Exactly solvable pieces for the spin-1/2 Heisenberg model on a six-coordinated trigonal net, J = (1, 1, 1)

Spins 1/2 sit on an infinite six-coordinated trigonal net. Its 3D cell has three sites (A1 to A3), and A3(0,1,−1) is A3 shifted by (0,1,−1) cells. Each cell's nine bonds form three symmetry classes:
class 1, J₁ = 1: A1–A2, A1–A3(0,1,−1), A2–A3(0,1,1) (making chains)
class 2, J₂ = 1: A1–A2(−1,0,−1), A1–A3(−1,0,0), A2–A3 (making chains)
class 3, J₃ = 1: A1–A1(0,0,1), A2–A2(0,0,1), A3–A3(0,0,1) (making chains)
H = Σ J Sᵢ·Sⱼ counts each bond once, with ħ = 1. Bound the ground-state energy per site, e.

Decimal bounds are rounded outwards (lower ones down, upper ones up). Gaps and percentages come from the printed numbers.

Let cₖ be the mean of ⟨S·S⟩ over class k. The classes have 1, 1 and 1 bonds per site, so e = c₁ + c₂ + c₃. An operator inequality on a small piece, averaged over its symmetry copies, constrains c₁, c₂ and c₃ in any state. Minimizing e under such constraints gives a lower bound. A piece's sites are numbered as listed, and a sum of spins shares its letter with its quantum number.

Single bonds allow −3/4 ≤ c₁, c₂, c₃ ≤ 1/4, so e ≥ −9/4, with the optimum c = (−3/4, −3/4, −3/4).

Stars.
(a) On the six-arm star {A1, A2, A1(0,0,1), A1(0,0,−1), A3(−1,0,0), A2(−1,0,−1), A3(0,1,−1)}, K = S₂+…+S₇ and T = S₁+K give S₁·K = (1/2)T(T+1) − (1/2)K(K+1) − 3/8, with minimum −2 at (K, T) = (3, 5/2) (next −3/2 at (2, 3/2), then −1 at (1, 1/2)). Its bonds 1–2, 1–7 (class 1), 1–5, 1–6 (class 2) and 1–3, 1–4 (class 3) give 2c₁ + 2c₂ + 2c₃ ≥ −2, which the last optimum's −9/2 violates.
By (a), e = (1/2)(2c₁ + 2c₂ + 2c₃) ≥ −1, now at c = (−1/4, −1/2, −1/4).

Complete multipartite pieces.
(b) On the square {A1, A2(0,0,1), A2, A1(0,0,1)} (opposite corners first), K = S₁+S₂, L = S₃+S₄ and T = K+L give K·L = (1/2)T(T+1) − (1/2)L(L+1) − (1/2)K(K+1), with minimum −2 at (K, L, T) = (1, 1, 0) (next −1 at (1, 1, 1)). Its bonds 1–3, 2–4 (class 1) and 1–4, 2–3 (class 3) give 2c₁ + 2c₃ ≥ −2, which the last optimum's −1 satisfies.
They gain nothing, as c = (−1/4, −1/2, −1/4) still satisfies all 4 inequalities kept for these pieces. The others aren't listed here.

Trial states give upper bounds.
Point the spins in a plane, with A1 at 0°, A2 at 135°, A3 at 305°, and turn them by 115°, 125° and 205° per cell along the three axes. Then c₁ = (1/6)cos 135° + (1/12)cos 140°, c₂ = (1/6)cos 170° + (1/12)cos 175° and c₃ = (1/4)cos 155°, so e ≤ −0.6554.
Put A3 down and A1 and A2 up, reversing with each step along the second or third axis. Then 2 of 3, 3 of 3 and 3 of 3 bonds are antiparallel, so c = (−1/12, −1/4, −1/4) and e ≤ −7/12 < −0.5833.
On each antiparallel bond, with i up and j down, now apply exp(−2iθ SˣᵢSʸⱼ), and write s = sin θ, u = cos θ. These gates commute, and a partner of spin S shortens a site's mean spin by u^(2S). Summing 2S over a site's partners gives m = 5 (A1, A2) and 6 (A3). With g = uᵐ⁻¹, a gated bond's ⟨S·S⟩ is multiplied by gᵢgⱼ + s(gᵢ + gⱼ), and any other's by u^(2S) for each partner that its ends don't share:
  c₁ = −(1/6)u⁹ + (1/12)u¹⁰ − (1/6)su⁴ − (1/6)su⁵
  c₂ = −(1/12)u⁸ − (1/6)u⁹ − (1/3)su⁴ − (1/6)su⁵
  c₃ = −(1/6)u⁸ − (1/12)u¹⁰ − (1/3)su⁴ − (1/6)su⁵
At s = 0.22, c ≈ (−0.1339, −0.3004, −0.3005) and e ≤ −0.7348.

Each row keeps the pieces above it, except in the last column. Gaps run from the exact fractions above to the −0.7348 of the gated state, relative to its magnitude.
pieces added | inequalities kept for these pieces (the strongest for each left side) | e ≥ | gap | e ≥ from these and single bonds
single bonds | 6 | −2.2500 | 206% | −2.2500
stars | 16 | −1.0000 | 36% | −1.0000
complete multipartite pieces | 4 | −1.0000 | 36% | −1.5000
The last column also rests on:
  4c₂ + 2c₃ ≥ −5/2, from equal weights on the complete bipartite graph of 2 + 3 sites {A1, A2(−1,0,0), A1(0,0,1), A3(−1,0,0), A2(−1,0,−1)}
  for complete multipartite pieces, e = (1/2)c₁ + (1/4)(2c₁ + 2c₃) + (1/4)(4c₂ + 2c₃) ≥ −3/8 − 1/2 − 5/8 = −3/2
Of the inequalities kept in all rows together, 17 aren't printed above, as no bound in the table needs them.

So −1.0000 ≤ e ≤ −0.7348.

Varying J₃ alone also uses:
  2c₁ + 2c₃ ≥ −3/2, from equal weights on the four-arm star {A1, A2, A1(0,0,1), A1(0,0,−1), A3(0,1,−1)}
  2c₁ + 2c₂ ≥ −3/2, from equal weights on the four-arm star {A1, A2, A3(−1,0,0), A2(−1,0,−1), A3(0,1,−1)}
  2c₂ + 2c₃ ≥ −3/2, from equal weights on the four-arm star {A1, A1(0,0,1), A1(0,0,−1), A3(−1,0,0), A2(−1,0,−1)}
The bound is then a broken line:
J₃ | optimal c | e ≥
0 to 1 | (−1/2, −1/4, −1/4) | −3/4 − (1/4)J₃
1 to 2 | (−1/4, −1/4, −1/2) | −1/2 − (1/2)J₃